21 + 4 + 1 unequal charges on the sphere S³ with the Yukawa repulsion exp(−2r)/r

26 classical particles lie on the unit sphere in ℝ⁴: 21 of kind A with charge q = 1, 4 of kind B with charge q = 2 and 1 of kind C with charge q = 3. A pair at chord distance r has the energy qq′ times exp(−2r)/r. Enclose the lowest total energy E₀.

Bounds are rounded outwards (lower ones down, upper ones up). Unless stated otherwise, gaps come from the printed bounds, and shares of the gap are rounded so that they add up.

Write exp(−2r)/r as f(t), with t = x·y = 1 − r²/2. The zonal polynomials of S³ are P₁ = t, P₂ = (4t² − 1)/3, P₃ = 2t³ − t, P₄ = (16t⁴ − 12t² + 1)/5, … By the addition theorem, Σ_ij z_i z_j P_k(t_ij) ≥ 0 for any weights z.

First take z = q. Then any h = Σ c_k P_k ≤ f with c₁, c₂, … ≥ 0 gives E₀ ≥ [1024c₀ − 46h(1)]/2, as Σq = 32 and Σq² = 46. That is the Delsarte–Yudin problem for M = 512/23 ≈ 22.261 equal particles. If their low multipoles vanished, a particle's partners would have Σ t^j = M⟨t^j⟩ − 1, with the uniform average ⟨t^j⟩, that is −1, 4.5652, −1, 1.7826, −1, 0.7391, … The best h of degree m touches f at the nodes t of their Gauss or Radau rule, with weights w, and proves 23 Σ w f. The table uses the unrounded t and w.
m | t (w) | f(t) | lower bound
1 | −0.047 (21.26) | 0.03825 | 18.7
2 | −1 (4.03), 0.176 (17.23) | 0.009158, 0.05976 | 24.53
3 | −0.550 (9.71), 0.376 (11.55) | 0.01680, 0.09579 | 29.19
4 | −1 (1.21), −0.383 (10.41), 0.436 (9.64) | 0.009158, 0.02161, 0.1124 | 30.34
5 | −0.863 (2.38), −0.313 (9.74), 0.449 (9.13) | 0.01091, 0.02416, 0.1167 | 30.525

A single h touches f at the same t for all pairs, whatever their charges. Instead give pairs of the kinds a and b their own h_ab = c_ab + Σ G_k[a, b] P_k ≤ f. If the matrices G_k are positive semidefinite, each multipole term T_k = ½ Σ_ij q_i q_j G_k[a_i, a_j] P_k(t_ij) is nonnegative, and E is a constant plus Σ_pairs qq′(f − h_ab) + Σ T_k. A certificate of degree 3, checked in interval arithmetic, is
h_AA = 0.07604 + 0.1542 P₁ + 0.128 P₂ + 0.0759 P₃
h_AB = 0.07413 + 0.1407 P₁ + 0.111 P₂ + 0.0562 P₃
h_AC = 0.07185 + 0.1299 P₁ + 0.0973 P₂ + 0.044 P₃
h_BB = 0.07152 + 0.1285 P₁ + 0.0963 P₂ + 0.0418 P₃
h_BC = 0.06889 + 0.1186 P₁ + 0.0844 P₂ + 0.0327 P₃
The lone C has no pair of its own, and G_k[C, C] = 0.1096, 0.074, 0.0256. The G_k pass an exact positivity test, with determinants 2.3×10⁻⁹, 1.3×10⁻¹⁰, 2.2×10⁻¹⁰. The constant is qq′c_ab for each pair, less ½q² Σ_k G_k[a, a] for each particle:
E₀ ≥ 210 × 0.07604 + 168 × 0.07413 + 63 × 0.07185 + 24 × 0.07152 + 24 × 0.06889 − 10.5 × 0.3581 − 8 × 0.2666 − 4.5 × 0.2092 = 29.48438.

Semidefinite programs give the best certificates. The middle columns are the dual optimum's nearest shell with at least 0.05 partners, as t (partners), and are uncertified.
degree | A around A | A around B | A around C | B around B | B around C | lower bound | seconds
1 | −0.02 (20) | −0.052 (21) | −0.082 (21) | −0.084 (3) | −0.115 (4) | 18.7 | 0.06
2 | 0.217 (16.53) | 0.168 (16.2) | 0.12 (16) | 0.117 (2.72) | 0.067 (4) | 24.63 | 0.09
3 | 0.439 (10.41) | 0.361 (11.13) | 0.284 (14.27) | 0.278 (2.42) | 0.199 (1.17) | 29.50 | 0.1
4 | 0.519 (8.28) | 0.414 (9.49) | 0.315 (12.37) | 0.306 (2.05) | 0.209 (1.65) | 30.853 | 0.2
6 | 0.548 (6.99) | 0.447 (8.66) | 0.367 (12.56) | 0.326 (2.23) | 0.253 (0.18) | 31.344 | 0.3
10 | 0.553 (7.09) | 0.442 (7.94) | 0.362 (11.93) | 0.325 (2.71) | 0.249 (0.82) | 31.354 | 0.4
18 | 0.553 (7.09) | 0.443 (7.93) | 0.362 (11.92) | 0.325 (2.7) | 0.25 (0.82) | 31.354 | 0.8

The best of 800 numerical descents has its nearest pairs in these ranges (up to four in a row).
pairs | t (partners) | energy of all such pairs
A around A | 0.63 to 0.45 (6.86), 0.37 (0.29), 0.19 to 0.13 (0.86), 0.04 (0.29) | 15.5873
A around B | 0.54 to 0.41 (7.5), 0.22 (0.75), −0.05 (0.75), −0.14 to −0.45 (8.25) | 9.9820
A around C | 0.37 to 0.34 (9), −0.36 to −0.44 (9), −0.55 (3) | 3.1915
B around B | 0.36 (1.5), −0.36 (1.5) | 1.3732
B around C | 0.26 (3), −0.99 (1) | 1.3641
So 31.354 ≤ E₀ ≤ 31.499. Relative to the correlation energy (the 29.25 saved over random positions), the gap is 3.3% with a single h of degree 5, and with matrices 44% at degree 1, 23% at 2, 6.8% at 3, 2.2% at 4, 0.53% at 6, 0.50% at 10 and 0.50% at 18.

From unrounded values, the last gap comes from f − h on AA pairs (33%), f − h on AB pairs (25%), T₆ (20%), T₄ (4%) and other terms, each no larger (18% in all). In the degree-18 certificate, the top eigenvectors of G₁, G₂, …, times the charges, weight a C 2.39, 2.01, 1.51, 0.82, −0.03, −1.82 times as much as an A, against the charge ratio 3.